Delsarte–Yudin bounds for 62 particles on the sphere S² with the attractive–repulsive power law r² − 3r

N = 62 classical particles lie on the unit sphere in ℝ³, and r is the chord between two. The energy E sums r² − 3r over all 1891 pairs, and E₀ is its minimum. Particles may coincide.

Bounds, including those on the energy's second difference in N, are rounded outwards (lower ones down, upper ones up). Gaps and the slack on the trial come from the printed bounds, and shares of the slack are rounded so that they add up.

Write r² − 3r as f(t), with t = x·y = 1 − r²/2. The zonal polynomials of S² are P₁ = t, P₂ = (3t² − 1)/2, P₃ = (5t³ − 3t)/2, P₄ = (35t⁴ − 30t² + 3)/8, P₅ = (63t⁵ − 70t³ + 15t)/8, … By the addition theorem, each structure factor S_k = 1 + (1/31) Σ_pairs P_k(t) is a sum of squares. For h = Σ c_k P_k,
E = 1922 c₀ − 31 h(1) + Σ_pairs (f − h) + 31 Σ_(k≥1) c_k S_k,
so E₀ ≥ 1922 c₀ − 31 h(1) if h ≤ f and c₁, c₂, … ≥ 0. Numerically f = −2.00 + 0.400 P₁ + 0.571 P₂ + 0.267 P₃ + 0.156 P₄ + 0.103 P₅ + 0.0727 P₆ + 0.0543 P₇ + 0.0421 P₈ + … No coefficient with 1 ≤ k ≤ 20 is below −10⁻⁵.

Linear programs find h, and interval arithmetic proves h ≤ f. The dual optimum (uncertified) gives a particle w partners at each contact point t, and its first negative S_k shows the least degree worth trying next.
degree | t (w) with w ≥ 0.01 | f(t) | lower bound | next S_k ≤ −0.002 (k ≤ 30) | seconds
1 | −0.016 (61) | −2.244 | −4245 | S₂ = −29 | 0.04
2 | −1 (15.2), 0.311 (45.8) | −2, −2.144 | −3986 | S₃ = −32 | 0.05
3 | −0.585 (30.5), 0.55 (30.5) | −2.171, −1.946 | −3892.4 | S₄ = −22 | 0.05
4 | −1 (6.8), −0.303 (31.2), 0.66 (23) | −2, −2.237, −1.794 | −3863.8 | S₅ = −23 | 0.05
5 | −0.779 (16.9), −0.02 (27), 0.742 (17.1) | −2.101, −2.245, −1.639 | −3848.6 | S₆ = −18 | 0.06
7 | −0.864 (10.5), −0.355 (19.7), 0.309 (19.8), 0.823 (10.9) | −2.064, −2.229, −2.145, −1.431 | −3838.34 | S₈ = −15 | 0.05
9 | −0.909 (7.1), −0.553 (14.4), −0.03 (17.1), 0.494 (14.5), 0.862 (7.8) | −2.044, −2.181, −2.246, −2.006, −1.3 | −3835.448 | S₁₀ = −12 | 0.06
12 | −1 (1.2), …, −0.176 (13.1), 0.246 (12.7), 0.619 (10.1), 0.883 (6) | −2, …, −2.249, −2.176, −1.857, −1.217 | −3834.567 | S₁₃ = −4.7 | 0.07
30 | −1 (0.27), …, 0.292 (8.6), 0.569 (5.3), 0.672 (5.1), 0.885 (5.7) | −2, …, −2.154, −1.923, −1.774, −1.209 | −3834.5174 | – | 0.1

The best of 300 descents has, numerically, the point group D5, 7 kinds of site and the Delaunay coordinations 5 (×12), 6 (×50), with t from −1 to 0.901. Its S_k start 0, 1.5×10⁻⁶, 0, 2.9×10⁻⁵, 0.00041, 0.00051, 0.00019, 0.00025. Its verified energy gives −3834.5174 ≤ E₀ ≤ −3834.4624. Random positions average −3782.00, so the correlation energy (the amount that the upper bound saves) is 52.46. Relative to the correlation energy, the gap is 783% at degree 1, 289% at 2, 110% at 3, 56% at 4, 27% at 5, 7.4% at 7, 1.9% at 9, 0.20% at 12 and 0.10% at 30.

A short certificate is exactly
h = −2.004331 + 0.3882 P₁ + 0.55288 P₂ + 0.24302 P₃ + 0.12786 P₄ + 0.07203 P₅ + 0.04035 P₆ + 0.02188 P₇ + 0.01014 P₈ + 0.00387 P₉,
with h ≤ f proved on 25 subintervals. It has h(1) = −0.544101 against f(1) = 0, so E₀ ≥ −3835.458. Its slack on the trial is 0.996. From unrounded values, the S_k supply 0.3% of that. The table shares out the rest, assigning the trial's pairs to the nearest local minimum of f − h.
t | P₁, P₂, P₃, P₄, P₅, P₆, P₇, P₈, P₉ | f | h | pairs | share of slack
−0.909 | −0.909, 0.739, −0.514, 0.263, −0.02, −0.187, 0.332, −0.403, 0.396 | −2.043911 | −2.043912 | 226 | 8.4%
−0.553 | −0.553, −0.041, 0.407, −0.363, 0.036, 0.266, −0.304, 0.082, 0.184 | −2.181154 | −2.181158 | 410 | 6.6%
−0.03 | −0.03, −0.499, 0.045, 0.372, −0.056, −0.307, 0.065, 0.265, −0.073 | −2.245810 | −2.245815 | 555 | 16.8%
0.495 | 0.495, −0.132, −0.439, −0.281, 0.101, 0.326, 0.213, −0.087, −0.271 | −2.004963 | −2.004970 | 470 | 32.2%
0.862 | 0.862, 0.615, 0.308, 0.004, −0.24, −0.383, −0.407, −0.323, −0.164 | −1.300071 | −1.300076 | 230 | 35.7%

The same h gives E₀ ≥ −1.0021655N² + 0.2720505N for every N.
N | lower | upper
60 | −3591.473 | −3590.615
61 | −3712.463 | −3711.531
62 | −3835.458 | −3834.4624
63 | −3960.46 | −3959.38
64 | −4087.46 | −4086.30
With the best bounds for 62, this puts E₀(63) − 2E₀(62) + E₀(61) between −4.0 and −1.8.